A renormalized lower bound for a spin-½ chain with XIX, XYY and ZZZ terms

Each site n ∈ ℤ has a spin ½, with Pauli matrices Xₙ, Yₙ, Zₙ, and

H = Σₙ [−XₙXₙ₊₂ + 0.5 (XₙYₙ₊₁Yₙ₊₂ + ZₙZₙ₊₁Zₙ₊₂)].

Bound the ground-state energy per site, e, by consistent marginals that a matrix-product tensor compresses.

Bounds are rounded outwards (lower ones down, upper ones up). Gaps come from the printed numbers.

Take the matrix-product state with A(↑) = [[12, 3], [−3, 5]] and A(↓) = [[−11, 3], [−3, 6]]. On the entries 11, 12, 22 of a symmetric M, its transfer map M → ΣAMAᵀ is [[265, 6, 18], [−3, −24, 33], [18, −66, 61]], with leading eigenvalue 266.58. Contracting with the left and right fixed points [[0.919, 0.0003], [0.0003, 0.081]] and [[0.919, −0.0003], [−0.0003, 0.081]] (shown rounded) gives ⟨XₙXₙ₊₂⟩ = 0.94626, ⟨XₙYₙ₊₁Yₙ₊₂⟩ = −0.13090 and ⟨ZₙZₙ₊₁Zₙ₊₂⟩ = −0.08574, so e ≤ −1.0545. Bond dimension χ = 32 gives e ≤ −1.0640. The best product state found has −1.0000, which puts the correlation energy at about 0.0640. Gaps to −1.0640, in brackets below, are fractions of that.

Minimizing the energy over density matrices of a window whose left and right marginals agree gives e ≥ −1.537 on 3 sites (739%), −1.163 on 4 (155%), −1.108 on 5 (69%), −1.108 on 6 (69%) and −1.0688 on 7 (7.5%), the last in 2 s.

Beyond six sites, keep only ω = (1⊗W⊗1)ρ(1⊗W⊗1)ᵀ, of side 4χ², where W sends the inner spins to the product of their matrices: ↑↑ → [[135, 51], [−51, 16]], ↑↓ → [[−141, 54], [18, 21]], ↓↑ → [[−141, −18], [−54, 21]], ↓↓ → [[112, −15], [15, 27]], and so on. If R and L multiply in one more spin's matrix on the right and on the left, the next length's ω′ ⪰ 0 has tr_right ω′ = (1⊗R)ω(1⊗R)ᵀ and tr_left ω′ = (L⊗1)ω(L⊗1)ᵀ. The true state meets all these conditions whatever the tensor, so each entry below is a lower bound on e. A column ends when it stalls, closes the gap or grows costly.

sites | side of ρ | the tensor above | a χ = 3 tensor with energy −1.0634 | a χ = 4 tensor with energy −1.0638
8 | 256 | −1.100 (56%), 0.2 s | −1.083 (30%), 0.5 s | −1.0680 (6.3%), 4 s
12 | 4096 | −1.100 (56%), 0.4 s | −1.083 (30%), 1 s | −1.0670 (4.7%), 13 s
16 | 65536 | not run | not run | −1.0670 (4.7%), 23 s

Compression leaves a gap of 0.0030 at best in this table, 1.6 times smaller than the 0.0048 of seven full sites. A random χ = 2 tensor gives −1.108 (69%) on 12 sites. Altogether −1.0670 ≤ e ≤ −1.0640. The lower bound comes from the table's entry for 16 sites and χ = 4, and the upper from the state with χ = 32, by separate certificates that are not printed.

uncertified mean | optimum on 16 sites, χ = 4 | a trial state of large χ
XₙXₙ₊₂ | 0.9261 | 0.9327
XₙYₙ₊₁Yₙ₊₂ | −0.1241 | −0.1267
ZₙZₙ₊₁Zₙ₊₂ | −0.1575 | −0.1360